Casimir bounds for spins 2 on a tetrahedron with a bridging site beside each edge

All 10 sites have spin s = 2. H = Σ J Sᵢ·Sⱼ over 18 bonds:
J = 1 on 1–2, 1–3, 1–4, 1–5, 1–6, 1–7, 2–3, 2–4, 2–5, 2–8, 2–9, 3–4, 3–6, 3–8, 3–10, 4–7, 4–9, 4–10
Bound E₀, the lowest of its 9,765,625 energies, by splitting H into solvable pieces.

Bounds are rounded outwards (lower ones down, upper ones up). Gaps, the slack and its shares come from the printed numbers.

If H is a sum of pieces, E₀ is at least the sum of their lowest eigenvalues. S(A) sums the spins on the sites A, so S(A)² = Σ s(s+1) + 2Σ Sᵢ·Sⱼ. Two such spins of sizes a and b, coupled to c (written a ⊗ b → c), have S(A)·S(B) = [c(c+1) − a(a+1) − b(b+1)]/2. Images are under the 24 symmetries generated by (3 4)(6 7)(8 9), (2 3)(5 6)(9 10) and (1 2)(6 8)(7 9).

Minimizing each bond, E₀ ≥ −18×2×(2 + 1) = −108. That would need S₁·S(2…7) = −6×6 = −36, below its minimum −26.

A star is a site with some of its neighbours. A linear program shares the couplings among stars:
  0.5 S₁·S(2…7) ≥ −0.5×2×(12 + 1) = −13; likewise S₂·S(1,3,4,5,8,9), S₃·S(1,2,4,6,8,10) and S₄·S(1,2,3,7,9,10)
  0.5 S₁·S(5,6,7) ≥ −0.5×2×(6 + 1) = −7; likewise S₂·S(5,8,9), S₃·S(6,8,10) and S₄·S(7,9,10)
Pairs in several pieces get their full J: 2×0.5 = 1 on 1–2, 1–5 (and pairs equivalent by symmetry). So E₀ ≥ −4×13 − 4×7 = −80. No weights do better: ⟨Sᵢ·Sⱼ⟩ = −4 on 1–2, 1–3, 1–4, 2–3, 2–4, 3–4; −14/3 on 1–5, 1–6, 1–7, 2–5, 2–8, 2–9, 3–6, 3–8, 3–10, 4–7, 4–9, 4–10 obeys all such inequalities at this energy. But it makes S(1,2,3,4)² = 24 + 2×(−6×4) = −24, below its minimum 0.

Adding triangles and tetrahedra:
  0.5 S(1,2,5)² ≥ 0; likewise S(1,3,6)², S(1,4,7)², S(2,3,8)², S(2,4,9)² and S(3,4,10)²
Subtract the squares' s(s+1) terms, 9×6 = 54. So E₀ ≥ −54. Bicliques such as S(1,2)·S(3,4,5) gain nothing.

S(A)², S(B)² and S(A)·S(B) commute, so mixed pieces are solvable too, bonded or not:
  0.412 S₁·S(2…7) + 0.069 S(2…7)² is least at 2 ⊗ 5 → 3: 0.412×(−12) + 0.069×30 = −2.874 [4 images]
  −0.064 S(1,5)·S(3,4,8,9,10) + 0.042 S(1,5)² + 0.017 S(3,4,8,9,10)² is least at 4 ⊗ 7 → 11: −0.064×28 + 0.042×20 + 0.017×56 = 0 [12 images]
  −0.08 S₅·S(3,4,6,7,8,9) + 0.02 S(3,4,6,7,8,9)² is least at 2 ⊗ 4 → 6: −0.08×8 + 0.02×20 = −0.24 [6 images]
  −0.036 S₅·S(3,4,6,9) + 0.012 S(3,4,6,9)² is least at 2 ⊗ 3 → 5: −0.036×6 + 0.012×12 = −0.072 [12 images]
  0.102 S₁·S(5,6,7) + 0.02 S(5,6,7)² is least at 2 ⊗ 5 → 3: 0.102×(−12) + 0.02×30 = −0.624 [4 images]
Pairs in several pieces get their full J: 2×0.412 + 2×0.138 + 0.04 + 2×0.034 + 2×0.024 − 4×0.064 = 1 on 1–2; 0.412 + 0.138 + 0.102 + 0.084 + 2×0.04 + 4×0.034 + 2×0.024 = 1 on 1–5; 2×0.138 + 2×0.04 + 2×0.034 + 2×0.024 − 2×0.036 − 5×0.064 − 0.08 = 0 on 1–8; 0.138 + 3×0.04 + 3×0.034 − 2×0.036 − 2×0.064 − 2×0.08 = 0 on 5–6; 4×0.04 + 4×0.024 − 4×0.064 = 0 on 5–10 (and pairs equivalent by symmetry). Subtract the squares' s(s+1) terms, 5.22×6 = 31.32. So E₀ ≥ −4×2.874 − 6×0.24 − 12×0.072 − 4×0.624 − 31.32 = −47.616.

Any state's mean energy bounds E₀ from above. A collinear state with 2, 3, 4 down frustrates 1–5, 1–6, 1–7, 2–3, 2–4, 3–4 and gives −12×4 + 6×4 = −24. In a coupled state Sᵢ acts as gᵢS(A) (projection theorem), with g = 1 at first. Joining A to B adds the energy K times the product S(A)·S(B), where K = Σ J gᵢgⱼ over the bonds between them:
  Align S(1,8,9) to 6: g = 1/3.
  Align S(2,6,7) to 6: g = 1/3.
  Align S(3,4,5) to 6: g = 1/3, inner bonds 1×4 = 4.
  S(1,8,9) with S(2,6,7), 6 ⊗ 6 → 5: product (30 − 42 − 42)/2 = −27, K = 5×1×(1/3)×(1/3) = 5/9, energy −15; g scales by 1/2 and 1/2.
  S(1,2,6,7,8,9) with S₁₀, 5 ⊗ 2 → 7: product (56 − 30 − 6)/2 = 10, K = 0, energy 0; g scales by (30 + 10)/56 = 5/7 and 2/7.
  S(1,2,6…10) with S(3,4,5), 7 ⊗ 6 → 1: product (2 − 56 − 42)/2 = −48, K = 10×1×(5/42)×(1/3) + 2×1×(2/7)×(1/3) = 37/63, energy −592/21.
So E₀ ≤ 4 − 15 − 592/21 = −823/21, with S = 1.

method | certified E₀ | relative gap to −42.438
18 bonds | ≥ −108.000 | 154%
+ 234 stars | ≥ −80.000 | 89%
+ 11 triangles and tetrahedra | ≥ −54.000 | 27%
+ 21 bicliques | ≥ −54.000 | 27%
38 pieces as above | ≥ −47.616 | 12%
best mixed pieces found (0.1 s) | ≥ −47.584 | 12%
SDP, ⟨O†O⟩ ≥ 0 for O linear in the spins (5 moments, <0.1 s) | ≥ −53.570 | 26%
SDP, O quadratic (69 moments, <0.1 s) | ≥ −44.297 | 4.4%
collinear | ≤ −24.000 | 43%
coupled | ≤ −39.190 | 7.7%
matrix-product state (80 multiplets kept, S = 0, 5 s) | ≤ −42.438 | 0

Uncertified ⟨Sᵢ·Sⱼ⟩, averaged over images, in the matrix-product state (coupled state in brackets): −1.38 (−1.10) on 1–2, −2.84 (−2.71) on 1–5. The last split's slack, −42.438 + 47.616 = 5.178, divides among its pieces by how far their means in that state (from unrounded correlations) exceed their minima:
piece | mean | minimum | share with images
−0.064 S(1,5)·S(3,4,8,9,10) + 0.042 S(1,5)² + 0.017 S(3,4,8,9,10)² | 0.241 | 0 | 56%
0.412 S₁·S(2…7) + 0.069 S(2…7)² | −2.684 | −2.874 | 15%
−0.08 S₅·S(3,4,6,7,8,9) + 0.02 S(3,4,6,7,8,9)² | −0.13 | −0.24 | 13%
−0.036 S₅·S(3,4,6,9) + 0.012 S(3,4,6,9)² | −0.035 | −0.072 | 9%
0.102 S₁·S(5,6,7) + 0.02 S(5,6,7)² | −0.52 | −0.624 | 8%
Rounding makes the shares total 101%.